Contact forces on a line: energy bounds for AAABBB with masses 1 : 2

Particles on a continuous line, at zero total momentum, have H = Σpᵢ²/2mᵢ − Σgᵢⱼ δ(xᵢ − xⱼ), with ħ = 1, masses m_A = 1 and m_B = 2, and couplings g_AA = −1, g_AB = 1 and g_BB = 2. Like particles are bosons. Bound the bottom E of the spectrum of AAABBB, and test its stability.

Bounds given as decimals are rounded outwards (lower ones down, upper ones up), and decimal values of ε down. Percentages come from the printed numbers.

Pairs. If the kinetic energy is shared out as Σaᵢⱼpᵢⱼ², with pᵢⱼ conjugate to xᵢ − xⱼ, each attractive pair contributes at least −g²/4a. With μ the reduced mass, the naive a = 1/(10μ) drops the pairs' overall motion, and Hall and Post's a = (mᵢ + mⱼ)/(2μΣm) does not. Their optimized version also mixes spectators' momenta into each pᵢⱼ (particles are numbered alphabetically). Percentages are gaps to the best upper bound, relative to its size.
The attractive pairs AB and BB get a = (3/20, 1/10) and E ≥ 9 × (−5/3) + 3 × (−10) = −45 (236%), or a = (1/4, 2/9) and E ≥ 9 × (−1) + 3 × (−9/2) = −45/2 (68%). With p₁₄ = (p₁ − p₄)/2 − (6/19)(p₂ + p₃ + p₅ + p₆) and p₄₅ = (p₄ − p₅)/2, the shares can be a = (0.2500, 0.2993), rounded down, and E ≥ −19.03 (42%).

Orderings. Cut space into the orderings of the particles, and split each contact's g into shares y and y′ for the two orderings that meet there. In one ordering, give the particles numbers u that step up by y from left to right. Completing the squares |∂ᵢΨ + 2mᵢuᵢΨ|², with Σmu shifted to 0, absorbs those shares and leaves the energy ε = −2[Σmu² − (Σmu)²/Σm], so E ≥ min ε. One choice is y = g/2. Another is Barta's, 2mᵢuᵢ = −∂ᵢ ln ψ for ψ = exp(−Σκᵢⱼ|xᵢ − xⱼ|) with κ = μg, and then ε is ψ's local energy. Mirror images are counted together.
Here κ = −1/2 (AA), 2/3 (AB) and 2 (BB).
ordering | ε for y = g/2 | 2mu from ψ | its ε
AAABBB | −13 | −1, −2, −3, −2, 2, 6 | −18
AABABB | −13 | −1, −2, −10/3, −5/3, 2, 6 | −50/3
AABBAB | −127/9 | −1, −2, −10/3, 2/3, −1/3, 6 | −130/9
AABBBA | −169/9 | −1, −2, −10/3, 2/3, 14/3, 1 | −34/3
ABAABB | −67/9 | −1, −14/3, −2/3, −5/3, 2, 6 | −158/9
ABABAB | −13 | −1, −14/3, −2/3, 2/3, −1/3, 6 | −46/3
ABABBA | −157/9 | −1, −14/3, −2/3, 2/3, 14/3, 1 | −110/9
ABBAAB | −82/9 | −1, −14/3, −2/3, 2/3, −1/3, 6 | −46/3
BAAABB | −37/9 | −6, 1/3, −2/3, −5/3, 2, 6 | −62/3
BAABAB | −52/9 | −6, 1/3, −2/3, 2/3, −1/3, 6 | −166/9
Halving is limited by AABBBA, where u = (0, −1/2, 0, 1, 2, 5/2) and E ≥ −2[33/2 − 8²/9] = −169/9 (40%). Barta's choice is limited by BAAABB, and gives E ≥ −62/3 (54%).

Best shares. Maximizing min ε, with y + y′ ≥ g at each contact, is a convex problem, whose solution is rounded here. The last column compares its multipliers with the orderings' probabilities in the best one-term trial state, each rounded so that they add up to 1.
ordering | y | ε | probability
AAABBB | −0.5, −0.5, 0.58, 1, 1 | −13.67 | 0.137 / 0.090
AABABB | −0.5, 0.08, 0.42, 0.82, 1 | −13.70 | 0.096 / 0.075
AABBAB | −0.5, 0.12, 1, 0.18, 1.09 | −13.57 | 0.110 / 0.095
AABBBA | −0.5, 0.25, 1, 1, −0.09 | −13.65 | 0.296 / 0.361
ABAABB | −0.35, 0.92, −0.5, 0.96, 1 | −13.72 | 0.048 / 0.042
ABABAB | −0.35, 0.88, 0.34, 0.04, 1.21 | −13.68 | 0.057 / 0.054
ABABBA | −0.25, 0.75, 0.5, 1, −0.21 | −13.68 | 0.169 / 0.204
ABBAAB | −0.3, 1, 0.66, −0.5, 1.25 | −13.66 | 0.056 / 0.054
BAAABB | 1.35, −0.5, −0.5, 1.08, 1 | −13.70 | 0.014 / 0.011
BAABAB | 1.35, −0.5, 0.5, −0.08, 1.3 | −13.60 | 0.017 / 0.014
So E ≥ −13.72, and with six decimals in y, E ≥ −13.66 (1.9%, 0.1 s).

Upper bounds. The state exp(−Σ c × gap between neighbours) is continuous if each rate c depends only on the two groups that the gap separates, and an ordering then has weight Π1/c, as does its mirror image.
Barta's ψ has c = 1 (A|AABBB), 6 (B|AAABB), 3 (AA|ABBB), 17/3 (AB|AABB), 8 (BB|AAAB), 6 (AAA|BBB) and 19/3 (AAB|ABB), and the weighted mean of its ε gives E ≤ −13.03. Rates (1.5, 5.7, 3.4, 6, 7.6, 5.6, 6.7) give −13.37, and a sum of six such terms gives −13.41 (3.5 s).

Result. The same method bounds the fragments, whose energies are the break-up thresholds. For the whole cluster, −13.66 ≤ E ≤ −13.41. The thresholds obey E(AABBB) ≥ −12.45, E(ABBB) + E(AA) ≥ −10.61, E(BBB) + E(AAA) ≥ −8.00 and E(AAABB) ≥ −4.39, and the rest are no lower than the last, so AAABBB is stable by at least 0.96.